Enclosing the natural occupation numbers of plumbane

Plumbane, PbH₄, is a regular tetrahedron with twofold axes x, y and z. It has Pb–H = 1.77 Å. Ĥ is the Coulomb Hamiltonian of 8 electrons (18 more are frozen) in 8 orbitals: 2a₁² 3t₂⁶ of Hartree–Fock (RHF) in def2-TZVP (whose core potential replaces a further 60 electrons, not counted in the labels), and the span of their 4 most occupied MP2 natural virtuals. Its rounded integrals define a finite-basis problem, not the continuum one. Energies are in mEh, with totals counted from E(RHF) = −194.075 Eh. The Fock levels are 2a₁ −712, 3t₂ −430, 3a₁ 257 and 4t₂ 351. Percentages are uncertified weights of vectors in excitations i → a of the RHF determinant (only the largest are listed).

ψ is the lowest of 468 ¹A states (in D₂), and n₁ ≥ … ≥ n₈ are the eigenvalues of its spin-summed one-electron density matrix. Given sharp floors L under its energy and β under the next level, bound them from the energies E and occupations of trial states φ: configuration interaction truncated by excitation rank. Bounds are rounded outwards. Widths are taken from the printed bounds; other table entries, intermediate steps and diagnostics use unrounded values.

As an exception, sums of occupations come from their rounded bounds. The margin (±) from Weyl's inequality is rounded up.

The second ¹A level (79% 3t₂ → 4t₂), rounded down, is β = 429. A verified Cholesky factorization of Ĥ − β plus a rank-one term proves that only ψ lies below it (this step needs the whole matrix, and is not timed below). A converged Temple bound gives L ≈ −59.449. By Eckart, the angle between φ and ψ has sin²θ ≤ (E − L)/(β − L). Half of any orbital's occupation is a probability, sin²α, and no measurement separates two states by more than their angle, so α moves by at most θ. By min–max this holds for each n_k.

CISD lies 2.7440 above L, so θ ≤ arcsin √(2.7440/488.449) ≈ 0.07503. Its n₅ = 0.0437 has α = 0.1484, so ψ's lies between 2 sin²(0.1484 − θ) and 2 sin²(0.1484 + θ), in [0.010, 0.099]. Its n₄ = 1.9687 has α = 1.4454, so ψ's lies between 2 sin²(1.4454 − θ) and 2 sin²(1.4454 + θ), in [1.920, 1.995]. Weyl's inequality with the trace distance gives only n₅ = 0.0437 ± 0.150, which does not even prove it positive. The last column divides by the uncertified true n₅ = 0.0498.
φ | dimension | ms to find φ | E − L | θ ≤ | true θ (uncertified) | n₄ of φ | of ψ | n₅ of φ | of ψ | width/n₅
RHF | 1 | <0.1 | 59.4 | 0.357 | 0.25 | 2 | [1.756, 2] | 0 | [0, 0.244] | 4.9
CISD | 45 | 0.2 | 2.74 | 0.0751 | 0.041 | 1.9687 | [1.920, 1.995] | 0.0437 | [0.010, 0.099] | 1.8
CISDT | 149 | 0.7 | 2.04 | 0.0648 | 0.034 | 1.9675 | [1.926, 1.993] | 0.0456 | [0.015, 0.093] | 1.6
CISDTQ | 319 | 3 | 0.0421 | 0.00929 | 0.0040 | 1.9641 | [1.9590, 1.9689] | 0.0497 | [0.044, 0.056] | 0.24
CISDTQ5 | 423 | 6 | 0.0219 | 0.00669 | 0.0027 | 1.9641 | [1.9604, 1.9676] | 0.0498 | [0.0456, 0.0541] | 0.17
CISDTQ56 | 463 | 7 | 0.000125 | 0.000506 | 0.00018 | 1.9640 | [1.96372, 1.96427] | 0.0498 | [0.04952, 0.05016] | 0.013

With CISDTQ56's θ ≤ 0.000506:
occupation | φ's natural orbital | in φ | α | in ψ
n₁ | 100% 2a₁ | 1.98707 | 1.49031 | [1.98690, 1.98724]
n₂, n₃, n₄ | 100% 3t₂ | 1.96400 | 1.43622 | [1.96372, 1.96427]
n₅ | 100% 3a₁ | 0.04984 | 0.15853 | [0.04952, 0.05016]
n₆, n₇, n₈ | 100% 4t₂ | 0.02370 | 0.10906 | [0.02347, 0.02392]

The weak occupations, from n₅ on, add up to [0.1199, 0.1220], while 8 less the others gives [0.1199, 0.1220]. Between 0.02 and 1.98, a common rule for choosing active orbitals, lie n₂ to n₈, and provably no others. Lowering L by 0.1 would widen n₅ to [0.041, 0.060], by 1 to [0.025, 0.082] and by 10 to [0.0005, 0.1754].

Varying Pb–H, with new orbitals, CISDTQ56 gives:
Pb–H | E − L | β − L | θ ≤ | n₄ of φ | of ψ | n₅ of φ | of ψ
1.77 Å | 0.000125 | 488 | 0.000506 | 1.9640 (3t₂) | [1.96372, 1.96427] | 0.0498 (3a₁) | [0.04952, 0.05016]
2.10 Å | 0.00105 | 318 | 0.00182 | 1.9189 (3t₂) | [1.9174, 1.9204] | 0.1344 (3a₁) | [0.1326, 0.1363]
2.40 Å | 0.00526 | 177 | 0.00546 | 1.8361 (3t₂) | [1.830, 1.843] | 0.2939 (3a₁) | [0.286, 0.302]
2.80 Å | 0.0186 | 79 | 0.0154 | 1.6848 (3t₂) | [1.662, 1.707] | 0.5612 (3a₁) | [0.533, 0.589]

So n₅ rises at each step from 1.77 Å to 2.80 Å.